Bounds without integrals for a well between two plateaus

(a) A particle on the line has H = −d²/dx² + V with V = 12 tanh⁴x − (1/2) tanh x (ħ²/2m = 1). E₀ is its lowest energy. Enclose E₀ between the extremes of local energies.
(b) As in (a), with V = 12 tanh⁴x − 2 tanh x.
(c) As in (a), with V = 12 tanh⁴x − 9 tanh x.

Bounds are rounded outwards (lower ones down, upper ones up). Gaps and percentages come from the rounded numbers as printed.

(a) Put t = tanh x ∈ (−1, 1), so that t′ = 1 − t² and V = 12t⁴ − t/2, which tends to 25/2 on the left and 23/2 on the right.

The positive function φ = exp(−∫W dx) has the local energy U = Hφ/φ = V + W′ − W². Barta's inequality gives E₀ ≥ inf U. If φ has finite energy, its energy is an average of U, so E₀ ≤ sup U too.

With W = bt³ + at, U = −b²t⁶ + (−2ab − 3b + 12)t⁴ + (−a² − a + 3b)t² − t/2 + a, and inf U is largest near a = 1.66 and b = 1.49. For W = 3t³/2 + 13t/8,
  W′ = −9t⁴/2 + 23t²/8 + 13/8 and W² = 9t⁶/4 + 39t⁴/8 + 169t²/64
  U = −9t⁶/4 + 21t⁴/8 + 15t²/64 − t/2 + 13/8
  U − 3/2 = −9t⁶/4 + 21t⁴/8 + 15t²/64 − t/2 + 1/8 = (t − 1/3)²[(1 − t)[(t + 1)[(9/4)(t + 1/3)² + 1/8] + 1/12] + 295/576] + (89/5184 − t/96) ≥ 0
so E₀ ≥ 3/2 = 1.5.

The same form can make sup U small instead. For W = 3t³/2 + 15t/8,
  W′ = −9t⁴/2 + 21t²/8 + 15/8 and W² = 9t⁶/4 + 45t⁴/8 + 225t²/64
  U = −9t⁶/4 + 15t⁴/8 − 57t²/64 − t/2 + 15/8
  2 − U = 9t⁶/4 − 15t⁴/8 + 57t²/64 + t/2 + 1/8 = (1/2)(t + 1/2)² + (9/4)t²(t² − 5/12)² ≥ 0
so E₀ ≤ 2. Here W runs from −27/8 to 27/8, so φ decays at both ends.

So 1.50 ≤ E₀ ≤ 2.00, a gap of 27% of the zero-point energy (1.84). Numerically (uncertified) E₀ ≈ 1.760. On the same scale the lower bound misses it by 14%, and the upper by 13%.

(b) Put t = tanh x ∈ (−1, 1), so that t′ = 1 − t² and V = 12t⁴ − 2t, which tends to 14 on the left and 10 on the right.

With W = bt + a, U = 12t⁴ − (b² + b)t² − (2ab + 2)t + b − a², and inf U is largest near a = −0.500 and b = 2.00. For W = 2t − 1/2,
  W′ = 2 − 2t² and W² = 4t² − 2t + 1/4
  U = 12t⁴ − 6t² + 7/4
  U − 1 = 12t⁴ − 6t² + 3/4 = 12(t² − 1/4)² ≥ 0
so E₀ ≥ 1.

The same form can make sup U small instead. For W = 3t − 1/3,
  W′ = 3 − 3t² and W² = 9t² − 2t + 1/9
  U = 12t⁴ − 12t² + 26/9
  26/9 − U = 12t² − 12t⁴ = 12t²(1 − t²) ≥ 0
so E₀ ≤ 26/9 < 2.89. Here W runs from −10/3 to 8/3, so φ decays at both ends.

With W = kt³ + bt + a, U = −k²t⁶ + (−2bk − 3k + 12)t⁴ − 2akt³ + (−b² − b + 3k)t² − (2ab + 2)t + b − a², and inf U is largest near a = −0.464, b = 1.83 and k = 1.25. For W = 5t³/4 + 9t/5 − 9/20,
  W′ = −15t⁴/4 + 39t²/20 + 9/5 and W² = 25t⁶/16 + 9t⁴/2 − 9t³/8 + 81t²/25 − 81t/50 + 81/400
  U = −25t⁶/16 + 15t⁴/4 + 9t³/8 − 129t²/100 − 19t/50 + 639/400
  U − 7/5 = (t − 2/5)²[(t + 3/5)²[(t + 1)(35/16 − 25t/16) + 5/8] + (t/8 + 489/2800)] + (4/175)(t − 23/40)² ≥ 0
so E₀ ≥ 7/5 = 1.4.

The same form can make sup U small instead. For W = 5t³/3 + 28t/15 − 7/15,
  W′ = −5t⁴ + 47t²/15 + 28/15 and W² = 25t⁶/9 + 56t⁴/9 − 14t³/9 + 784t²/225 − 392t/225 + 49/225
  U = −25t⁶/9 + 7t⁴/9 + 14t³/9 − 79t²/225 − 58t/225 + 371/225
  17/10 − U = (t + 1/5)²[(25/9)(t² − t/5 − 3/10)² + (10/9)(t − 3/4)² + 49/20232] + (1568/63225)(t − 45/56)² ≥ 0
so E₀ ≤ 17/10 = 1.7. Here W runs from −4 to 46/15, so φ decays at both ends.

So 1.40 ≤ E₀ ≤ 1.70, a gap of 14% of the zero-point energy (2.12). Numerically (uncertified) E₀ ≈ 1.596. On the same scale the lower bounds 1.00 and 1.40 miss it by 28% and 9.2%, and the upper bounds 2.89 and 1.70 by 61% and 4.9%.

(c) Put t = tanh x ∈ (−1, 1), so that t′ = 1 − t² and V = 12t⁴ − 9t, which tends to 21 on the left and 3 on the right.

With W = bt² + a, U = (12 − b²)t⁴ − 2bt³ − 2abt² + (2b − 9)t − a², and inf U is largest near a = −1.02 and b = 3.13. For W = 31t²/10 − 1,
  W′ = 31t/5 − 31t³/5 and W² = 961t⁴/100 − 31t²/5 + 1
  U = 239t⁴/100 − 31t³/5 + 31t²/5 − 14t/5 − 1
  U + 40/27 = (t − 2/3)²[(239/100)(t − 452/717)² + 6523/53775] + (11/225)(t − 1/3)² ≥ 0
so E₀ ≥ −40/27 > −1.49.

With W = kt² + bt + a, U = (12 − k²)t⁴ − (2bk + 2k)t³ − (2ak + b² + b)t² + (−2ab + 2k − 9)t + b − a², and inf U is largest near a = −1.57, b = 1.17 and k = 2.39. For W = 5t²/2 + t − 3/2,
  W′ = −5t³ − t² + 5t + 1 and W² = 25t⁴/4 + 5t³ − 13t²/2 − 3t + 9/4
  U = 23t⁴/4 − 10t³ + 11t²/2 − t − 5/4
  U + 21/16 = 23t⁴/4 − 10t³ + 11t²/2 − t + 1/16 = (23/4)(t² − 20t/23 + 1/10)² + t²/460 + 1/200 ≥ 0
so E₀ ≥ −21/16 > −1.32.

The same form can make sup U small instead. For W = 5t²/4 + 27t/8 − 21/8,
  W′ = −5t³/2 − 27t²/8 + 5t/2 + 27/8 and W² = 25t⁴/16 + 135t³/16 + 309t²/64 − 567t/32 + 441/64
  U = 167t⁴/16 − 175t³/16 − 525t²/64 + 359t/32 − 225/64
  −2/3 − U = (t − 1/2)²[(t + 1)(175/16 − 167t/16) + 21/64] + (3/64)(t − 5/6)² ≥ 0
so E₀ ≤ −2/3 < −0.66. Here W runs from −19/4 to 2, so φ decays at both ends.

So −1.32 ≤ E₀ ≤ −0.66, a gap of 25% of the zero-point energy (2.67). Numerically (uncertified) E₀ ≈ −1.190. On the same scale the lower bounds −1.49 and −1.32 miss it by 11% and 4.9%, and the upper by 20%.